Which of P, Q, G, T1 and T2 are needed: 6 electrons in 6 orbitals of ZnCH⁻ with its Zn–C bond stretched to 3.50 Å

ZnCH⁻, with its Zn–C bond stretched from 1.68 to 3.50 Å. It lies along z. Bond lengths in Å: C–H 1.09. We keep 6 electrons in 6 delocalized RHF/def2-SVP orbitals, named by their main parts, and freeze the other 32. Filled in the mean field: 1 = σ(C–H) + sp(C), 2 = σ(C–H) − sp(C), 3 = p(C). Empty: 4 = pz(Zn), 5 = p′(C), 6 = σ*(C–H).

H = Σ h_pq E_pq + ½ Σ (pq|rs)(E_pq E_rs − δ_qr E_ps), where E_pq = a_p†a_q + b_p†b_q, and a and b annihilate up and down electrons. Our bounds are for this finite model, defined by these rounded integrals, with h_pq = h_qp, (pq|rs) = (qp|rs) = (rs|pq) and all others zero. Repulsion integrals under 5 were replaced by their mean field. All energies are in millihartree.
h11 = −2785, h22 = −2283, h33 = −2211, h44 = −773, h55 = −2390, h66 = −1885, h12 = −15, h14 = −110, h16 = −299, h24 = 270, h26 = −176, h46 = −96
(11|11) = 594, (11|22) = 457, (11|33) = 475, (11|44) = 177, (11|55) = 517, (11|66) = 584, (22|22) = 494, (22|33) = 443, (22|44) = 219, (22|55) = 485, (22|66) = 468, (33|33) = 500, (33|44) = 195, (33|55) = 493, (33|66) = 458, (44|44) = 339, (44|55) = 202, (44|66) = 180, (55|55) = 611, (55|66) = 504, (66|66) = 623
(12|12) = 91, (13|13) = 75, (14|14) = 7, (15|15) = 80, (16|16) = 104, (23|23) = 41, (24|24) = 22, (25|25) = 46, (26|26) = 84, (35|35) = 27, (36|36) = 24, (45|45) = 5, (46|46) = 9, (56|56) = 30
(11|12) = 69, (11|14) = 14, (11|16) = 58, (11|24) = −63, (11|26) = −6, (11|46) = 33, (22|12) = −33, (22|14) = 24, (22|16) = 23, (22|24) = −59, (22|26) = 61, (22|46) = 8, (33|12) = −28, (33|14) = 29, (33|16) = 79, (33|24) = −55, (33|26) = 49, (33|46) = 14, (44|12) = −28, (44|16) = 9, (44|24) = 21, (44|26) = 30, (44|46) = −19, (55|12) = −37, (55|14) = 37, (55|16) = 99, (55|24) = −67, (55|26) = 64, (55|46) = 14, (66|12) = 74, (66|14) = 13, (66|16) = 34, (66|24) = −67, (66|26) = −15, (66|46) = 35
(12|14) = −17, (12|16) = −25, (12|26) = −66, (12|46) = 18, (13|23) = −34, (13|34) = 11, (13|36) = 30, (14|16) = 17, (14|24) = −7, (14|26) = 17, (15|25) = −39, (15|45) = 16, (15|56) = 36, (16|24) = −5, (16|26) = 54, (23|34) = −9, (23|36) = −5, (24|26) = −6, (25|45) = −13, (25|56) = −5, (26|46) = −17, (34|36) = 5, (45|56) = 6

We want the energy E of the lowest singlet to within 1.5. In which order should the standard conditions be added, and which make others redundant? The variational 2-RDM (two-electron reduced density matrix) lower bound, or bootstrap, is a semidefinite program. Its unknowns are the one- and two-body moments (expectation values), and it minimizes ⟨H⟩ under conditions that the true state meets. The moments that it finds, the minimizer, need not be those of any state. They can be taken real, and averaged over spin rotations and the changes of orbitals' signs that leave H unchanged. They obey the sum rules ⟨N⟩ = 6, ⟨E_pq N⟩ = 6⟨E_pq⟩ and ⟨S²⟩ = 0, with ⟨b_p†a_q S₊⟩ = 0 since S₊ = Σ a_p†b_p annihilates a singlet. The usual conditions are ⟨O†O⟩ ≥ 0 for every O that removes two electrons (the P condition), adds two (Q) or moves one (G), and each splits into a singlet and a triplet block by the spin of O. We start with Q alone. We leave aside doublet T2, which is by far the largest block. At each step we try several further conditions, and keep the cheapest that meets the target, or else the cheapest that gains at least half as much as the best.

For orbital 1, say, α1 = a1†a1, β1 = b1†b1, α1′ = 1 − α1, n1 = E11, m1 = 2 − n1, S1 is its spin, and z1, s1 and d1 project on zero, single and double occupation. A configuration lists the number of electrons in each orbital. The upper bound comes from a trial state, here the lowest singlet eigenvector, at −7917.736. Its main configurations, with their weights rounded down, are 222000 93.8%, 220020 3.7%, 202020 0.55%, 112020 0.45%, 022020 0.30%, 202002 0.30%. Numbers are computed in floating point unless they are called proved. Proved bounds are rounded outwards. Unproved energies and gains can be off by 1 in their last digit, as we round them so that they add up. Working uses the printed numbers, an expectation value given without working uses the unrounded moments, and a 0 may be a small number rounded.

Step 1. Q alone gives −9909.688, which leaves a gap of 1991.952. We show a few of the moments, rounded, in units of 10⁻³. We mostly pick ones that differ a lot from the trial state's, or that a test below depends on.
moment | meaning | trial state | minimizer
d4 | pz(Zn) doubly occupied | 1 | −1883
d6 | σ*(C–H) doubly occupied | 9 | −1819
n5 | electrons in p′(C) | 103 | 2000
n4n6 | electrons in pz(Zn) times electrons in σ*(C–H) | 1 | 6455
S4·S6 | spin correlation of pz(Zn) and σ*(C–H) | 0 | −2032
E61 | an electron from orbital 1 to σ*(C–H) | 9 | −528
E64 | an electron from pz(Zn) to σ*(C–H) | 1 | 13
Against the trial state, the minimizer changes the terms of H that move no electrons by −1678.91. Among the others, it saves most on moving an electron from orbital 1 to σ*(C–H) (−168.64), then an electron from pz(Zn) to σ*(C–H) (−100.62), then an electron from orbital 2 to pz(Zn) (−60.23).

To find the numbered tests, we scan thousands of simple inequalities at the minimizer, and pick a few that it breaks, favouring short ones with a large estimated gain.

(1) This tests the spins and occupations of pz(Zn) and σ*(C–H) with the G operators u = a6†a4 and v = b6†b4.
⟨u†u⟩ = ⟨α4α6′⟩ = ⟨α4 − α4α6⟩ = −477 − 936 = −1413, which is already impossible
⟨v†v⟩ = ⟨β4β6′⟩ = ⟨β4 − β4β6⟩ = −477 − 936 = −1413, which is already impossible
⟨u†v⟩ = ⟨a4†b6†b4a6⟩ = 1355
For O = u − v, ⟨O†O⟩ = −1413 + (−1413) − 2(1355) = −5536, which is impossible. The trial state gives 2.1.

(2) This tests a diagonal element of P on pz(Zn), with u = a4b4.
⟨u†u⟩ = ⟨α4β4⟩ = −1883, which is impossible. The trial state gives 0.6.

Erdahl's T1 condition is ⟨O†O + OO†⟩ ≥ 0 for any sum O of products of three annihilators. The three-body terms cancel. T2 is like T1, but for products of a creator followed by two annihilators. Doublet or quartet limits O to that spin.
A condition's cost is its number of Lagrange multipliers: one for an equation or inequality, and r(r + 1)/2 for each spin block with r rows, which makes 2034 for P, Q and G. Its least eigenvalue is that of its matrix at the current minimizer, in the moments' units, with a row for each distinct product of operators. Its gain is the rise in the bound when we add it and solve again.
condition | cost | least eigenvalue | gain
singlet P | 231 | −1995 | 1799.387
triplet P | 120 | −500 | 1226.638
singlet G | 666 | −5989 | 1968.272
triplet G | 666 | −2995 | 1814.000
doublet T1 | 2485 | −1997 | 1804.556
quartet T1 | 210 | −500 | 1187.500
quartet T2 | 4095 | −2995 | 1730.219
We keep triplet P, and the gap falls to 765.314.

Step 2.
moment | meaning | trial state | minimizer
d4 | pz(Zn) doubly occupied | 1 | −957
m3n4 | holes in p(C) times electrons in pz(Zn) | 1 | 44
S4·S5 | spin correlation of pz(Zn) and p′(C) | 0 | −603
S4·S6 | spin correlation of pz(Zn) and σ*(C–H) | 0 | −1050
E62 | an electron from orbital 2 to σ*(C–H) | −10 | 89

(3) This tests the spins and occupations of pz(Zn) with the G operators u = α4, v = β4′ and w = β3.
⟨u†u⟩ = ⟨α4⟩ = 4
⟨v†v⟩ = ⟨β4′⟩ = ⟨1 − β4⟩ = 1000 − 4 = 996
⟨w†w⟩ = ⟨β3⟩ = ⟨1 − β3′⟩ = 1000 − 39 = 961
⟨u†v⟩ = ⟨α4 − α4β4⟩ = 4 − (−957) = 961
⟨u†w⟩ = ⟨α4 − β3′α4⟩ = 4 − 20 = −16
⟨v†w⟩ = ⟨1 − β3′ − β4 + β3′β4⟩ = 1000 − 39 − 4 + 2 = 959
For O = 2u − 2v + w, ⟨O†O⟩ = 4(4) + 4(996) + 961 − 8(961) + 4(−16) − 4(959) = −6627, which is impossible. The trial state gives 1116.

(4) This tests the amplitude for moving an electron from pz(Zn) to σ*(C–H) with the P operators u = a4b4 and v = a4b6.
⟨u†u⟩ = ⟨α4β4⟩ = −957, which is already impossible
⟨v†v⟩ = ⟨α4β6⟩ = 704
⟨u†v⟩ = ⟨b6†b4α4⟩ = 198
For O = 5u − v, ⟨O†O⟩ = 25(−957) + 704 − 10(198) = −25201, which is impossible. The trial state gives 15.4.

condition | cost | least eigenvalue | gain
singlet P | 231 | −995 | 680.171
singlet G | 666 | −1793 | 743.494
triplet G | 666 | −861 | 621.779
doublet T1 | 2485 | −979 | 723.602
quartet T1 | 210 | −3.1 | 2.021
quartet T2 | 4095 | −1199 | 673.190
The last addition has cut the gain of quartet T1 from 1187.500 to 2.021. We keep singlet P, and the gap falls to 85.143.

Step 3.
moment | meaning | trial state | minimizer
m3 | holes in p(C) | 77 | 762
n5 | electrons in p′(C) | 103 | 762
z3 | p(C) empty | 38 | 485
m2n4 | holes in orbital 2 times electrons in pz(Zn) | 3 | 641
m3n4 | holes in p(C) times electrons in pz(Zn) | 1 | 739
With K = n4 + n5 + n6 electrons excited, ⟨K(K − 1)⟩/⟨K⟩ would be 1 for double excitations alone. It is 1.05 in the trial state and 2.45 in the minimizer, whose excitations come in larger bunches.

(5) This tests a diagonal element of T1 on orbital 2, p(C) and pz(Zn), with u = a2b3a4, writing (u,v) for ⟨u†v + vu†⟩.
(u,u) = ⟨α2β3α4 + α2′β3′α4′⟩ = ⟨α4 + α2′β3′ − α2′α4 − β3′α4⟩ = 192 + 70 − 183 − 184 = −105, which is impossible. The trial state gives 0.5.

(6) Let T = S1 + S3 + S4, the spin of orbital 1, p(C) and pz(Zn), and X = s4 − s1 − s3. If just 4 is singly occupied, X = 1 and a spin is left over, so T² ≥ ¾. Otherwise X ≤ 0. So T² ≥ ¾X.
⟨T² − ¾X⟩ = ⟨(3/2) s1 + (3/2) s3 + 2 S1·S3 + 2 S1·S4 + 2 S3·S4⟩ = (3/2)(18) + (3/2)(−209) + 2(3) + 2(−1) + 2(−4) = −290.5, which is impossible. The trial state gives 10.9.

condition | cost | least eigenvalue | gain
singlet G | 666 | −507 | 74.148
triplet G | 666 | −197 | 53.946
doublet T1 | 2485 | −218 | 78.782
quartet T1 | 210 | −151 | 29.281
quartet T2 | 4095 | −272 | 82.715
The last addition has raised the gain of quartet T1 from 2.021 to 29.281. We keep singlet G, and the gap falls to 10.995.

Step 4. The unit is now 10⁻⁴.
moment | meaning | trial state | minimizer
d6 | σ*(C–H) doubly occupied | 86 | 173
z1 | orbital 1 empty | 60 | 170
n4n5 | electrons in pz(Zn) times electrons in p′(C) | 14 | 717
S4·S5 | spin correlation of pz(Zn) and p′(C) | 0 | −201
E61² | a pair from orbital 1 to σ*(C–H) | −1009 | −1525
Against the trial state, the minimizer changes the terms of H that move no electrons by +15.63. Among the others, it saves most on moving a pair from orbital 1 to σ*(C–H) (−5.36), then a pair from orbital 1 to p′(C) (−4.82), then a pair from orbital 2 to σ*(C–H) (−4.76).
⟨K(K − 1)⟩/⟨K⟩ is 2.15, against 1.05 in the trial state.

(7) W = 2 S2·S6 + S4·S6 vanishes unless σ*(C–H) has an unpaired electron. If only orbital 2 has one too, W ≥ −3/2, and if only 4 has, W ≥ −¾. If both have, W is ¾ in the quartet and −¾ ± ½√3 in the doublets. So, rounding down, W ≥ −(13/8) s6.
⟨(13/8) s6 + 2 S2·S6 + S4·S6⟩ = (13/8)(−88) + 2(−58) + 25 = −234, which is impossible. The trial state gives 5.7.

(8) This tests the amplitude for moving an electron from orbital 1 to orbital 2 with the T2 operators u = b1†a1a2 and v = b6†a1a6.
(u,u) = ⟨α1β1′α2 + α1′β1α2′⟩ = ⟨β1′ − α1′β1′ + α1′α2′ − β1′α2′⟩ = 147 − 170 + 71 − 125 = −77, which is already impossible
(v,v) = ⟨α1α6β6′ + α1′α6′β6⟩ = ⟨α6 − α1′α6 + α1′β6 − α6β6⟩ = 128 − 95 + 104 − 173 = −36, which is already impossible
(u,v) = ⟨−a2†b6†b1a6⟩ = −29
For O = u + v, (O,O) = −77 + (−36) + 2(−29) = −171, which is impossible. The trial state gives 6.5.

condition | cost | least eigenvalue | gain
triplet G | 666 | −180 | 7.022
doublet T1 | 2485 | −136 | 8.626
quartet T1 | 210 | −41 | 0.708
quartet T2 | 4095 | −210 | 10.361
We keep quartet T2, and the gap falls to 0.634.

That meets the target. Have later blocks made earlier ones redundant? We try without each, as long as one of P, Q and G stays whole to keep the moments bounded.
without | cost saved | gap
singlet Q | 231 | 5.423
triplet Q | 120 | 0.634
triplet P | 120 | 0.671
singlet P | 231 | 7.195
singlet G | 666 | 2.428
quartet T2 | 4095 | 10.995
We drop triplet Q, the most costly that the target can spare.

without | cost saved | gap
singlet Q | 231 | 6.066
singlet G | 666 | 2.428
quartet T2 | 4095 | 12.515
The target needs each of these.

T2′ extends T2 by letting each of its two squares add its own single annihilators, on any of the same orbitals, to O.
We are left with singlet Q, triplet P, singlet P, singlet G and quartet T2, which cost 5343 and leave 0.634. For comparison, P, Q and G leave 3.973, and all nine blocks leave 0.383. Adding all of T2′ to those, at a cost of 30201, would leave 0.048.

For the conditions that we kept, the Lagrange multipliers write H as a constant plus terms with nonnegative expectation values (a sum-of-squares certificate, too long to print). Rounding them and the trial state, checking in exact arithmetic and rounding the result outwards proves −7918.371 ≤ E ≤ −7917.735.
Evaluating the certificate in the trial state shows where the remaining gap is, rounded so as to add up: 0.065 in singlet Q, 0.064 in triplet P, 0.060 in singlet P, 0.079 in singlet G and 0.366 in quartet T2.